Delsarte–Yudin and Cohn–Woo three-point bounds for 38 particles on the sphere S³ with the Riesz repulsion 1/r²

N = 38 classical particles lie on the unit sphere in ℝ⁴, and r is the chord between two. The energy E sums 1/r² over all 703 pairs, and E₀ is its minimum.

Bounds are rounded outwards (lower ones down, upper ones up) after allowing for numerical error, which can move even a round value. The percentages that pairs and triples leave or close come from the printed bounds, and shares of the slack are rounded so that they add up.

With t = x·y = 1 − r²/2, a pair has f(t) = 1/(2 − 2t). The zonal polynomials of S³ are P₁ = t, P₂ = (4t² − 1)/3, P₃ = 2t³ − t, P₄ = (16t⁴ − 12t² + 1)/5, P₅ = (16t⁵ − 16t³ + 3t)/3, P₆ = (64t⁶ − 80t⁴ + 24t² − 1)/7, P₇ = 16t⁷ − 24t⁵ + 10t³ − t, … By the addition theorem, each structure factor S_k = 1 + (1/19) Σ_pairs P_k(t) is a sum of squares. For h = Σ c_k P_k,
E = 722 c₀ − 19 h(1) + Σ_pairs (f − h) + 19 Σ_(k≥1) c_k S_k,
so E₀ ≥ 722 c₀ − 19 h(1) if h ≤ f and c₁, c₂, … ≥ 0.

Where should h touch f? The uniform moments are ⟨t^j⟩ = 0, 1/4, 0, 1/8, 0, 5/64, 0, … If S₁ to S_m vanished, a particle's 37 partners would have Σ t^j = 38⟨t^j⟩ − 1 = −1, 17/2, −1, 15/4, −1, 63/32, −1, … up to j = m. Rule m, the Gauss or Radau quadrature for these sums, puts w partners at each root t of a polynomial. As f's derivatives are nonnegative, its Hermite interpolant there is an h ≤ f. Each has c_k ≥ 0, and proves E₀ ≥ 19 Σ w f. The last column is the rule's own 1 + Σ w P_(m+1)(t), which no real configuration can make negative. All entries are calculated from the unrounded t and w.
m | polynomial | t (w) | f(t) | lower bound | S_(m+1)
1 | 37t + 1 | −1/37 (37) | 0.4868 | 342 | −11
2 | (t + 1)(24t − 5) | −1 (7.21), 5/24 (29.79) | 0.2500, 0.6316 | 391.7 | −12
3 | 22t² + 2t − 5 | −0.524 (17.79), 0.433 (19.21) | 0.3280, 0.8825 | 432.9 | −5.5
4 | (t + 1)(30t² − 6t − 5) | −1 (2.45), −0.320 (19.66), 0.520 (14.89) | 0.2500, 0.3787, 1.042 | 447.9 | −5.1
5 | 24t³ + 6t² − 10t − 1 | −0.738 (8.13), −0.097 (17.43), 0.585 (11.43) | 0.2877, 0.4560, 1.204 | 456.99 | −1.8
6 | (t + 1)(144t³ + 6t² − 54t − 1) | −1 (0.89), −0.624 (9.78), −0.018 (15.85), 0.601 (10.47) | 0.2500, 0.3078, 0.4909, 1.254 | 458.79 | 0.66
At m = 7, 64t⁴ + 80t³ − 18t² − 30t − 1 has a root outside (−1, 1). Rule 6 has S₈ = 6.3, S₉ = −0.52, S₁₀ = −0.82, S₁₁ = 0.33, S₁₂ = 1.8. Imposing S_k ≥ 0 up to k = 22 gives 459.06.

For an explicit h of degree 6, round the nodes to −1, −0.6, −0.6, 0, 0, 0.6, 0.6 (doubled where h is tangent). Calculated unrounded and shown to 5 decimals, f's divided differences are
order 0: 0.25, 0.3125, 0.3125, 0.5, 0.5, 1.25, 1.25
order 1: 0.15625, 0.19531, 0.3125, 0.5, 1.25, 3.125
order 2: 0.09766, 0.19531, 0.3125, 1.25, 3.125
order 3: 0.09766, 0.19531, 0.78125, 3.125
order 4: 0.09766, 0.48828, 1.95313
order 5: 0.24414, 1.2207
order 6: 0.61035
h = 0.25 + 0.15625(t + 1) + 0.09766(t + 1)(t + 0.6) + 0.09766(t + 1)(t + 0.6)² + 0.09766(t + 1)(t + 0.6)²t + 0.24414(t + 1)(t + 0.6)²t² + 0.61035(t + 1)(t + 0.6)²t²(t − 0.6)
= 0.5 + 0.5t + 0.4209t² + 0.3418t³ + 0.78125t⁴ + 1.2207t⁵ + 0.61035t⁶
= 0.75056 + 1.05237 P₁ + 1.01262 P₂ + 0.78125 P₃ + 0.48256 P₄ + 0.22888 P₅ + 0.06676 P₆.
Here f − h = (t + 1)(t + 0.6)²t²(t − 0.6)² f⁽⁷⁾(ξ)/5040 ≥ 0, h(1) = 4.375 and E₀ ≥ 458.7.

Could real particles follow rule 6? Call its shells A, B, C, D. The polynomials ℓ_a = Σ ℓ_ak P_k that are 1 on shell a and 0 on the others are −0.0059 − 0.2118 P₁ − 0.0529 P₂ − 0.8471 P₃, 0.3341 − 0.3365 P₁ + 1.1219 P₂ + 1.7926 P₃, 0.3246 − 0.4008 P₁ − 2.082 P₂ − 1.3566 P₃, 0.3472 + 0.9492 P₁ + 1.0131 P₂ + 0.4111 P₃. Sums of their products would be uniform averages, so a pair in shell c, at t, would carry 38 Σ ℓ_ak ℓ_bk P_k(t)/n_k − ℓ_a(1)δ_bc − ℓ_b(1)δ_ac triangles with the other sides a and b, where n_k = 1, 4, 9, 16 counts harmonics. The table uses the unrounded t and ℓ, and takes each triangle on one of its sides.
ab on c | Gram determinant | count
AA on A | −4 | 0.118
AB on A | −2.639 | −0.308
AC on A | −1.037 | 0.372
AD on A | −0.159 | −0.288
BB on A | −1.56 | 0.849
BC on A | −0.413 | −1.248
BD on A | −0.001 | 10.491
CC on A | −0.001 | 16.409
CD on A | −0.34 | 0.316
DD on A | −1.446 | −0.046
BB on B | −0.657 | −0.214
BC on B | 0.205 | 4.202
BD on B | 0.328 | 4.718
CC on B | 0.609 | 7.066
CD on B | 0.262 | 4.696
DD on B | −0.564 | 0.1
CC on C | 0.999 | 4.994
CD on C | 0.638 | 4.569
DD on C | 0.263 | 2.987
DD on D | 0.35 | 4.863
The count is negative for AB on A, AD on A, BC on A, DD on A and BB on B. The count is positive, although a negative determinant forbids the triangle, for AA on A, AC on A, BB on A, BD on A, CC on A, CD on A and DD on B.

For three distinct particles x, y, z let u = x·y, v = x·z, p = y·z − uv and q = (1 − u²)(1 − v²). The zonal polynomials of the azimuths about x become Q₀ = 1, Q₁ = p, Q₂ = (3p² − q)/2, Q₃ = (5p³ − 3pq)/2, Q₄ = (35p⁴ − 30p²q + 3q²)/8, Q₅ = (63p⁵ − 70p³q + 15pq²)/8, … Averaged over triples, M_k[i, j] = 36⟨u^i v^j Q_k⟩ + ⟨u^(i+j) (1 − u²)^k⟩ is positive semidefinite, by the same addition theorem, and the Gram determinant requires q ≥ p². A semidefinite program adds this up to total degree D, and interval arithmetic verifies its bound.
D | moments | nearest shells t (w) with w > 0.06, uncertified | lower bound | seconds
12 | 101 | …, −0.96 (0.4), −0.65 (8.5), −0.23 (5.2), 0.04 (12.1), 0.61 (10.2) | no gain | 1.7
14 | 146 | …, −0.27 (3.4), −0.03 (8.7), 0.09 (5.2), 0.6 (6.7), 0.62 (3.5) | 459.19 | 4.7
16 | 203 | …, −0.5 (2.5), −0.18 (6.5), 0.07 (10.2), 0.4 (0.3), 0.61 (9.8) | 459.407 | 32

The best of 1000 numerical descents has, numerically, 5 kinds of site (12 + 8 + 6 + 6 + 6), with t from −1 to 0.689. Its verified energy gives 459.407 ≤ E₀ ≤ 460.283. Random positions average 703.0, so the correlation energy (the amount that the upper bound saves) is 242.7. Pairs alone leave 0.50% of the correlation energy. Triples close 0% of that at D = 12, 10.6% at D = 14 and 28.4% at D = 16, leaving 0.36%.

At D = 16 the gain over pairs (uncertified) falls to 94% without M₀, 39% without M₁, 62% without M₂, 48% without M₃, 85% without M₄ and 93% without M₅. It stays above 95% without q ≥ p². These tests don't cover the other constraints. S₁ to S₁₀ are 0, 0.00082, 0, 0.00094, 0, 0.065, 1.3, 4.4, 0.58, 0 in the relaxed optimum (where 0 means under 10⁻⁴) and 5.7×10⁻⁸, 0.00097, 0.00065, 0.013, 0.0046, 0.11, 1.8, 3.5, 0.47, 0.51 in the trial. On the trial, the certificate's slack comes from penalized triangles (56%), M₄ (11%), the S_k (10%), M₃ (7%), M₂ (6%) and smaller terms (10%). No pair's slack can exceed the gap, so interval bounds on it show that a ground state has every r ≥ 0.39.